The mixture A₁₀B in a three-dimensional trap, with Gaussian forces

Ten bosons A of mass 3 and one particle B of mass 1 move in ℝ³, each with p²/2m + ½mx² (ħ = ω = 1). A pair at distance r has V = 0 for AA and V = −2 exp(−r²/4) for AB. E is the ground-state energy.

Bounds, including those on the pairs' levels, are rounded outwards (lower ones down, upper ones up). The gap and percentages come from the printed numbers.

The total mass is 30 + 1 = 31. Post's identity makes H − 3/2 a sum of pair terms ½wp² + ½kr² + V, with k = mm′/31 and w = (m + m′)²/(31mm′). Bazley's projection certifies their levels.
pair | number | k | w | √(wk) | first order | level ≥
AA | 45 | 9/31 | 4/31 | 0.19355 | 0.2903 + 0 | 0.2903
AB | 10 | 3/31 | 16/93 | 0.1290 | 0.1935 − 1.2990 | −1.3855
So E ≥ 1.5 + 45 × 0.2903 − 10 × 1.3855 = 0.7085.

The internal kinetic energy of A₁₀ can be reshared, since any normalized mix of pᵢ − P/N, pⱼ − P′/N′ and two species' relative momentum is conjugate to r, with P and P′ their total momenta. A share s from N bosons of total mass M gives like pairs w = 4s/M, and n unlike pairs √w = Σ√(s(N − 1)²/Mn) + √((M + M′)²/31MM′n). A gives 0.79 (was 30/31) to AA and 0.21 (was 1/31) to AB (0.23 s to optimize).
pair | w, rounded down | √(wk) | first order | level ≥
AA | 0.79 × 2/15 ≥ 0.10533 | 0.17487 | 0.2623 + 0 | 0.2623
AB | [√(0.21 × 27/100) + √(31/300)]² ≥ 0.31312 | 0.17407 | 0.2611 − 1.1458 | −1.1885
Now E ≥ 1.5 + 45 × 0.2623 − 10 × 1.1885 = 1.4185.

From above take exp(−½Σar²), with a = 0.305 for AA and 0.276 for AB. A pair has ⟨r²⟩ = (3/2)R and ⟨exp(−r²/4)⟩ = (1 + R/4)^(−3/2), where R is its resistance in a network of conductances a. Modes within A have stiffness 10 × 0.305 + 1 × 0.276 = 3.326. Energies are rounded up.
pair | R | (3/4)a(1/m + 1/m′) | (3/4)kR | ⟨V⟩ | all such pairs
AA | 2/3.326 ≈ 0.601323 | 0.152500 | 0.130934 | 0 | 12.754530
AB | (9/10)/3.326 + 1/2.760 ≈ 0.632914 | 0.276000 | 0.045938 | −1.604495 | −12.825570
With the centre of mass, E ≤ 1.4290.

So 1.4185 ≤ E ≤ 1.4290. The gap 0.0105 is 0.066% of the trial state's Σ|⟨V⟩| = 16.0, and resharing closed 99% of Post's. Gaussians of the unrounded widths overshoot the reshared levels by totals of 0.0003 for AA and 0.0099 for AB, leaving 0.0003 for the trial state's extra kinetic energy and rounding. Without the trap this state has internal energy −6.422 or less, so some of the atoms bind by themselves.

Changing only AB gives:
V for AB | A's share to AB | Post | reshared | upper
2 exp(−r²/4) | 0.015 | 22.376 | 22.394 | 24.325
−exp(−r²/4) | 0.12 | 9.033 | 9.277 | 9.289
−4 exp(−r²/4) | 0.35 | −16.817 | −15.034 | −15.019